Band bottom of a hexagonal array of antidots with space group P3₁

A particle in the infinite continuum has H = −∇²/(4π²) + V. The cell is spanned by two unit vectors 120° apart and a perpendicular one of length 1.6. With centres in fractional coordinates, V = 1.5 in balls of radius 0.23 centred at (1/4, 0.1, 2/3), (0.85, 3/4, 1/3) and (0.9, 0.15, 0); and V = 0 elsewhere. Bound its least energy E₀.

Bounds are rounded outwards (lower ones down, upper ones up), and each term in a sum's upper bound is rounded up. Percentage widths come from the printed numbers.

The balls fill f = 3×(4π/3)×0.23³/(1.6×√3/2) ≈ 0.1103425 of the cell. So ⟨V⟩ ≈ 0.165514, its variance is σ² ≈ 0.22088, and 0 ≤ E₀ ≤ 0.1656. Wave vectors are listed in the reciprocal basis, so exp(2πi G·r) is periodic for integers G = (h, j, l), and |G|² = (4/3)[h² + hj + j² + (75/256)l²]. The ground state is periodic, and every wave but the constant has kinetic energy t = |G|² ≥ 0.390625. Temple's bound is ⟨V⟩ − σ²/(0.390625 − ⟨V⟩) ≥ −0.816, no better than min V. Capping all those t at 0.390625 lowers H to 0.390625 + V minus 0.390625 times the projector on the constant. So E is a lower bound if 0.390625 + V − E is positive, with harmonic mean at least 0.390625. At E = 0.0348 that mean is 1/(0.1103425/1.855825 + 0.8896575/0.355825) ≈ 0.39067.

The Fourier coefficients are V(G) = V f F S, where F = 3(sin x − x cos x)/x³ at x = 2π|G| × radius, and S is the mean of exp(−2πi G·r) over the centres. Let w sum |V(G)|² over a set of equivalent G, so that by Parseval the w total σ². Among the first shells, it vanishes for (0, 0, 1) and (0, 0, 2). Off the constant, H ≥ t, so by the Schur complement any E below 0.390625 with Σ w/(t − E) ≤ ⟨V⟩ − E is a lower bound. Try E = 0.0733, with F and w calculated from unrounded values:

G | count | t | x | F | S | w | w/(t − 0.0733) ≤
(1, 0, 0) | 6 | 4/3 | 1.67 | 0.748 | 0.466 + 0.132i | 0.02154 | 0.01710
(1, 0, 1) | 6 | 331/192 | 1.90 | 0.683 | 0.694 + 0.058i | 0.03721 | 0.02255
(0, 1, 1) | 6 | 331/192 | 1.90 | 0.683 | 0.519 − 0.105i | 0.02155 | 0.01306
(1, 0, 2) | 6 | 139/48 | 2.46 | 0.512 | −0.351 + 0.397i | 0.0121086 | 0.00429
(0, 1, 2) | 6 | 139/48 | 2.46 | 0.512 | −0.397 − 0.572i | 0.02091 | 0.00741
(0, 0, 3) | 2 | 225/64 | 2.71 | 0.434 | 1 | 0.01033 | 0.00301

The remaining 0.09723, or 44% of σ², has t ≥ 4 and adds at most 0.02477. The total, 0.09219, is under ⟨V⟩ − E ≥ 0.09221, so E₀ ≥ 0.0733, which beats 0.0348.

Now keep all waves below t = Λ, and write [g] for a function's matrix in them. Schur's bound subtracts ([V²] − [V]²)/(Λ − E) from [V]. Capping the kinetic energy at Λ replaces [V] by [1/(Λ + V − E)]⁻¹ − Λ + E, since a positive g is at least [1/g]⁻¹. Either way, E is a lower bound if t plus that matrix has no eigenvalue below E.

waves | Λ | Ritz (upper) | Schur | capped | width/(⟨V⟩ − E₀) | time
1 | 0.391 | 0.17 | −0.21 | 0.03 | 266% | 4 ms
23 | 2.90 | 0.126 | 0.093 | 0.101 | 48% | 6 ms
43 | 4.39 | 0.118 | 0.104 | 0.106 | 23% | 10 ms
135 | 8.85 | 0.1139 | 0.1097 | 0.1102 | 7.0% | 56 ms
391 | 52/3 | 0.1133 | 0.1117 | 0.1117 | 3.0% | 0.7 s
989 | 31.1 | 0.11292 | 0.11227 | 0.11229 | 1.2% | 9.4 s

So 0.11229 ≤ E₀ ≤ 0.11292. The table's percentages take ⟨V⟩ − E₀ as 0.052594. From 135 waves on, the width falls about as Λ^−1.4. The Ritz state has kinetic energy 0.036, and 5.1% of its weight in the balls, which fill 11%.

Second-order perturbation theory has Σw/t ≈ 0.01616 + 0.02158 + 0.01250 + 0.00418 + 0.00722 + 0.00294, plus at most 0.02431. Its energy, in [0.0766, 0.1010], is provably too low.

At other strengths:

V scaled by | ⟨V⟩ | capped, one wave | E₀ from 391 waves
−1 | −0.1655 | −1.1649 | [−0.2846, −0.2800]
0.25 | 0.0414 | 0.0217 | [0.03702, 0.03716]
1 | 0.1655 | 0.0348 | [0.1117, 0.1133]
4 | 0.6621 | 0.0407 | [0.2243, 0.2335]